A two-dimensional exciton in a trap: bounding the mean square distance of particle 1 from the centre from both sides by a moment bootstrap

Particles 1 and 2 move in the xy plane with masses 1 and 1 and charges −1 and 1, around a fixed centre. The distances of 1 and 2 from the centre are a and b, and from each other u. Throughout, ∇² stands for Σ∇ᵢ²/mᵢ and ∇f·∇g for Σ∇ᵢf·∇ᵢg/mᵢ, summed over the moving particles. Harmonic traps of frequencies 0.8 and 0.25 pull 1 and 2 towards the centre. E is the ground-state energy. In units with ħ = 1, in which the Coulomb energy of unit charges at unit distance is 1,
  H = −∇²/2 + V, with V = −1/u + 8a²/25 + b²/32.
Take it as known from a trial state that E ≤ −0.315. The trial state's other means are not bounds, however. The task is to bound the mean square distance of particle 1 from the centre in the exact state, without a basis set.

The configurations are |a − b| ≤ u ≤ a + b. The cosines of the triangle's angles at 1, 2 and the centre are c₁ = (a² + u² − b²)/(2au), c₂ = (b² + u² − a²)/(2bu) and c = (a² + b² − u²)/(2ab). The lowest state is unique and has no nodes, so it is a function of a, b and u. With Δ = ∇²,
  |∇a|² = 1, |∇b|² = 1, |∇u|² = 2, ∇a·∇b = 0, ∇a·∇u = c₁, ∇b·∇u = c₂, Δa = 1/a, Δb = 1/b, Δu = 2/u.
The quantity to bound is the mean of O = a². In the trial state, which comes from a large variational calculation, this mean is about 1.04 (computed).

Let ψ be the lowest state, ⟨X⟩ the mean of X with weight |ψ|², and g = ∇ ln ψ. For any function f, ⟨f(H − E)⟩ = 0, which after integrating by parts reads
  ⟨f|g|²/2 + f(V − E) − Δf/4⟩ = 0.
For any vector field Y, integrating by parts gives
  ⟨Y·g + div Y/2⟩ = 0,
where div(h∇v) = ∇h·∇v + hΔv. Here Y and ∇f must stay bounded near the charges, have no jumps, and grow at most like a power, so that no boundary term is left. The bootstrap keeps a few of these identities, forgets that they come from a wave function, and allows any probability distribution of the configuration and of g that satisfies them. The bound is the most extreme mean of any allowed distribution. An identity that this distribution already satisfies can't improve it alone. One that it violates may not either, if other distributions tie with it. To prove a bound, add the identities with multipliers, so that f and Y become sums, and κ multiplies the virial theorem, ⟨|g|²/2 − V′/2⟩ = 0, where V′ is the derivative of V with respect to a dilation, which multiplies each term by its degree in length. Completing the square in g gives
  ⟨f(V − E) − κV′/2 − Δf/4 + div Y/2 − |Y|²/(2(f + κ))⟩ ≤ 0, provided that f ≥ 0 and f + κ ≥ 0.
As f ≥ 0, this stays true with E raised to −0.315. Call the function in these brackets U. Then if O + U ≥ C everywhere, ⟨O⟩ ≥ C, and if O − U ≤ C everywhere, ⟨O⟩ ≤ C. “Proved” means that this was verified rigorously for all configurations by Bernstein subdivision. Proved bounds are rounded outwards. Limits are for ε → 0⁺, and a vanishing probability can still add to a mean that is large there. The distributions are rounded, so they meet even the kept identities only to within about 3% of their terms.

Each round scans a list of 27 simple identities (26 for the upper bound) for single additions, taking each f with its matching Y. It also looks for groups, by adding all the identities up to some degree and, if they gain, dropping the least useful in turn. It sets aside additions that gain too little, are numerically doubtful, or would bring more than 8 new identities or 18 in all. Of the rest it keeps the one with the largest estimate of ln(old gap/new gap)/(n + 1), even if another has a better bound. Here n is the number of identities added, and the gap is to the trial state's mean of O. Any other additions shown are picked afterwards, and only if their bounds are worse and don't nearly tie. The tests on the distributions also come afterwards, and play no part in the choice.

First the lower bound. Start with (1), (2), (3) and (4):
  (1) f = 1: ⟨|g|²⟩/2 − ⟨1/u⟩ + 8⟨a²⟩/25 + ⟨b²⟩/32 − E = 0.
  (2) Y = ∇a: ⟨∇a·g⟩ + ⟨1/a⟩/2 = 0.
  (3) Y = ∇b: ⟨∇b·g⟩ + ⟨1/b⟩/2 = 0.
  (4) Y = ∇u: ⟨∇u·g⟩ + ⟨1/u⟩ = 0.
With f = 0.04 and Y = 0.05∇a + 0.04∇u, ⟨O⟩ ≥ 0.05 is proved.
The allowed distribution with the smallest ⟨O⟩ is about this one (computed), which no wave function has:
  probability 1 at a = 0.23, b = 0.49, u = 0.72 (in line on opposite sides of the centre), with g = −1.25∇a − ∇u
  probability 1.8ε at a = 1 + ε, b = 1, u = ε (particles 1 and 2 together), with g = −1.25∇a − ∇u

Round 1. Some of the candidate identities, tested on this distribution with E = −0.315:
  (5) f = u: ⟨u|g|²⟩/2 − ⟨1/u⟩/2 − 1 + 8⟨a²u⟩/25 + ⟨b²u⟩/32 − E⟨u⟩ = 0.
    Here the left side is 2.18 − 1.59 − 1.00 + 0.01 + 0.005 + 0.23 ≈ −0.17.
  (6) Y = u∇a: ⟨u∇a·g⟩ + ⟨u/a⟩/2 + ⟨c₁⟩/2 = 0.
    Here the left side is −1.62 + 1.57 + 0.50 ≈ 0.45.
  (7) f = b: ⟨b|g|²⟩/2 − ⟨1/b⟩/4 − ⟨b/u⟩ + 8⟨a²b⟩/25 + ⟨b³⟩/32 − E⟨b⟩ = 0.
    Here the left side is 1.49 − 0.51 − 2.48 + 0.008 + 0.004 + 0.15 ≈ −1.34.
  (8) Y = b∇b: ⟨b∇b·g⟩ + 1 = 0.
    Here the left side is −0.49 + 1.00 ≈ 0.51.
  (9) f = a: ⟨a|g|²⟩/2 − ⟨1/a⟩/4 − ⟨a/u⟩ + 8⟨a³⟩/25 + ⟨ab²⟩/32 − E⟨a⟩ = 0.
    Here the left side is 0.70 − 1.09 − 2.12 + 0.004 + 0.002 + 0.07 ≈ −2.43.
  (10) The virial theorem, from ⟨[H, G]⟩ = 0 for the generator G of dilations: ⟨|g|²⟩/2 − ⟨1/u⟩/2 − 8⟨a²⟩/25 − ⟨b²⟩/32 = 0.
    Here the left side is 3.03 − 1.59 − 0.02 − 0.008 ≈ 1.41.
  (11) Y = b∇a: ⟨b∇a·g⟩ + ⟨b/a⟩/2 = 0.
    Here the left side is −1.10 + 1.07 ≈ −0.03.
  (12) Y = a∇a: ⟨a∇a·g⟩ + 1 = 0.
    Here the left side is −0.52 + 1.00 ≈ 0.48.
  (13) Y = u∇b: ⟨u∇b·g⟩ + ⟨u/b⟩/2 + ⟨c₂⟩/2 = 0.
    Here the left side is −0.720 + 0.735 + 0.500 ≈ 0.515.
  (14) Y = u∇u: ⟨u∇u·g⟩ + 2 = 0.
    Here the left side is −2.34 + 2.00 ≈ −0.34.
Adding identities to those kept so far would give (computed):
  (11): no gain (meaning under about 1% of what is left to gain)
  (12): ⟨O⟩ ≥ 0.23
  (5), (6), (13) and (14): ⟨O⟩ ≥ 0.09
  (5), (6), (7), (8), (9), (10) and (12): ⟨O⟩ ≥ 0.74
  (10): ⟨O⟩ ≥ 0.09
Keep (5), (6), (7), (8), (9), (10) and (12). Leaving one of them out would give, for example (computed):
  (5), (6), (7), (8), (9) and (10) alone: ⟨O⟩ ≥ 0.31
  (5), (6), (7), (8), (9) and (12) alone: ⟨O⟩ ≥ 0.45
With f = 0.08 − 0.14a + 0.14b + 0.26u, Y = (−0.06 + a + 0.15u)∇a + (0.072 + 0.5b)∇b + 0.62∇u and κ = 0.8, ⟨O⟩ ≥ 0.73 is proved.

Round 2. Some of the candidate identities:
  (15) Y = b∇u: ⟨b∇u·g⟩ + ⟨b/u⟩ + ⟨c₂⟩/2 = 0.
  (16) Y = au∇a: ⟨au∇a·g⟩ + ⟨u⟩ + ⟨ac₁⟩/2 = 0.
  (17) Y = a∇u: ⟨a∇u·g⟩ + ⟨a/u⟩ + ⟨c₁⟩/2 = 0.
Adding identities to those kept so far would give (computed):
  (11): no gain
  (15): ⟨O⟩ ≥ 0.757
  (16): ⟨O⟩ ≥ 0.919
  (17): ⟨O⟩ ≥ 0.748
Keep (16). With f = 1.596 − 0.02a + 0.02b + 0.77u, Y = (−0.006 + 2a + 0.12u + 0.6au)∇a + (0.01 + 1.49b)∇b + 2.6∇u and κ = 1.2, ⟨O⟩ ≥ 0.915 is proved.

Round 3. Some of the candidate identities:
  (18) f = u²: ⟨u²|g|²⟩/2 − 2 − ⟨u⟩ + 8⟨a²u²⟩/25 + ⟨b²u²⟩/32 − E⟨u²⟩ = 0.
  (19) Y = u²∇a: ⟨u²∇a·g⟩ + ⟨u²/a⟩/2 + ⟨uc₁⟩ = 0.
  (20) Y = u²∇u: ⟨u²∇u·g⟩ + 3⟨u⟩ = 0.
  (21) Y = u²∇b: ⟨u²∇b·g⟩ + ⟨u²/b⟩/2 + ⟨uc₂⟩ = 0.
Adding identities to those kept so far would give (computed):
  (11): ⟨O⟩ ≥ 0.923
  (15): ⟨O⟩ ≥ 0.921
  (18), (19), (20) and (21): ⟨O⟩ ≥ 0.992
Keep (18), (19), (20) and (21). Leaving one of them out would give, for example (computed):
  (18), (19) and (20) alone: ⟨O⟩ ≥ 0.986
  (18), (19) and (21) alone: ⟨O⟩ ≥ 0.991
With f = 3.039 − 0.002a + 0.002b + 1.02u + 0.07u², Y = (2.93a + 1.1au)∇a + (0.001 + 2.297b + 0.03u²)∇b + (4.235 + 0.02u²)∇u and κ = 1.35, ⟨O⟩ ≥ 0.99 is proved.

Round 4. Adding identities to those kept so far would give (computed):
  (17): no gain
  (13): ⟨O⟩ ≥ 1.007
  (11): ⟨O⟩ ≥ 0.994
  (14): ⟨O⟩ ≥ 0.995
Keep (13). With f = 3.1076 + 1.03u + 0.06u², Y = (0.0098 + 2.97a − 0.004u + 1.1au + 0.0005u²)∇a + (0.0271 + 2.335b − 0.09u + 0.08u²)∇b + (4.275 + 0.009u²)∇u and κ = 1.3, ⟨O⟩ ≥ 1.005 is proved.

Now the upper bound. Start with (1), (2), (3) and (4).
With f = 3.13 and Y = 0.04∇b + 3.13∇u, ⟨O⟩ ≤ 2.13 is proved.
The allowed distribution with the largest ⟨O⟩ is about this one (computed), which no wave function has:
  probability 0.898 at a = 1.2, b = 0.5, u = 1.7 (in line on opposite sides of the centre), with g = −0.013∇b − ∇u
  probability 0.071 at a = 0.4, b = 0.45, u = 0.05 (in line on the same side of the centre), with g = −0.013∇b − ∇u
  probability 0.031 at a = 0.04, b = 0.49, u = 0.53 (in line on opposite sides of the centre), with g = −0.013∇b − ∇u
  probability 0.85ε² at a = 1/ε + 1, b = 1, u = 1/ε (particle 1 far away, in line on the same side of the centre), with g = −0.013∇b − ∇u

Round 1. Some of the candidate identities, tested on this distribution with E = −0.315:
  (14) as above.
    Here the left side is −3.11 + 2.00 ≈ −1.11.
  (8) as above.
    Here the left side is −0.50 + 1.00 ≈ 0.50.
  (10) as above.
    Here the left side is 1.01 − 1.00 − 0.69 − 0.008 ≈ −0.69.
  (11) as above.
    Here the left side is −0.432 + 0.417 ≈ −0.015.
  (12) as above.
    Here the left side is −1.05 + 1.00 ≈ −0.05.
  (7) as above.
    Here the left side is 0.503 − 0.504 − 0.932 + 0.481 + 0.004 + 0.156 ≈ −0.292.
  (15) as above.
    Here the left side is −0.999 + 0.932 + 0.500 ≈ 0.433.
Adding identities to those kept so far would give (computed):
  (11): no gain
  (12): no gain
  (7), (8), (11) and (15): ⟨O⟩ ≤ 2.05
  (8): ⟨O⟩ ≤ 2.05
  (8), (10), (12) and (14): ⟨O⟩ ≤ 1.23
Keep (8), (10), (12) and (14). Leaving one of them out would give, for example (computed):
  (8), (10) and (14) alone: ⟨O⟩ ≤ 1.59
  (8), (12) and (14) alone: ⟨O⟩ ≤ 1.43
With f = 2.755, Y = 0.7a∇a + 0.685b∇b + (2.355 − 0.3u)∇u and κ = −0.8, ⟨O⟩ ≤ 1.238 is proved.
The allowed distribution with the largest ⟨O⟩ is about this one (computed), which no wave function has:
  probability 0.6671 at a = 0.46, b = 0.36, u = 0.82 (in line on opposite sides of the centre), with g = −0.16∇a − 0.13∇b − 1.08∇u
  probability 0.15 at a = 2.2, b = 1.94, u = 0.26 (in line on the same side of the centre), with g = −0.788∇a − 0.68∇b − 1.16∇u
  probability 0.097 at a = 0.66, b = 1.85, u = 1.19 (in line on the same side of the centre), with g = −0.24∇a − 0.648∇b − 1.02∇u
  probability 0.049 at a = 0.15, b = 1.17, u = 1.02 (in line on the same side of the centre), with g = −0.054∇a − 0.41∇b − 1.05∇u
  probability 0.036 at a = 2.7, b = 4.5, u = 1.8 (in line on the same side of the centre), with g = −0.967∇a − 1.58∇b − 0.928∇u
  probability 0.0009 at a = 9, b = 13, u = 4 (in line on the same side of the centre), with g = −3.22∇a − 4.55∇b − 0.59∇u
  probability 0.91ε at a = 1, b = 1 + ε, u = ε (particles 1 and 2 together), with g = −0.36∇a − 0.35∇b − 1.2∇u

Round 2. Some of the candidate identities, tested on this distribution with E = −0.315:
  (5) as above.
    Here the left side is 1.44 − 1.23 − 1.00 + 0.36 + 0.08 + 0.26 ≈ −0.09.
  (6) as above.
    Here the left side is −0.626 + 0.870 + 0.317 ≈ 0.561.
  (15) as above.
    Here the left side is −2.30 + 2.62 + 0.35 ≈ 0.67.
  (16) as above.
    Here the left side is −0.504 + 0.820 + 0.230 ≈ 0.546.
  (22) f = au: ⟨au|g|²⟩/2 − ⟨a/u⟩/2 − ⟨u/a⟩/4 − ⟨a⟩ − ⟨c₁⟩/2 + 8⟨a³u⟩/25 + ⟨ab²u⟩/32 − E⟨au⟩ = 0.
    Here the left side is 1.78 − 1.34 − 0.43 − 0.81 − 0.32 + 1.41 + 0.30 + 0.20 ≈ 0.79.
  (7) as above.
    Here the left side is 2.04 − 0.51 − 2.62 + 1.17 + 0.22 + 0.30 ≈ 0.60.
  (11) as above.
    Here the left side is −0.705 + 0.685 ≈ −0.020.
  (23) Y = a∇b: ⟨a∇b·g⟩ + ⟨a/b⟩/2 = 0.
    Here the left side is −0.616 + 0.543 ≈ −0.073.
Adding identities to those kept so far would give (computed):
  (15): no gain
  (7), (11) and (15): no gain
  (11): no gain
  (5), (6), (15), (16) and (22): ⟨O⟩ ≤ 1.156
  (23): no gain
Keep (5), (6), (15), (16) and (22). Leaving one of them out would give, for example (computed):
  (5), (6), (15) and (16) alone: ⟨O⟩ ≤ 1.206
  (5), (6), (15) and (22) alone: ⟨O⟩ ≤ 1.229
With f = 5.558 + 0.5u + 0.02au, Y = (0.002 + 2.5a + 0.01u + 0.6au)∇a + 2.24b∇b + (5.56 + 0.01b − 0.51u)∇u and κ = −0.5, ⟨O⟩ ≤ 1.159 is proved.
One more round was tried, but did not end in a better proved bound.

Together, 1.005 ≤ ⟨O⟩ ≤ 1.159.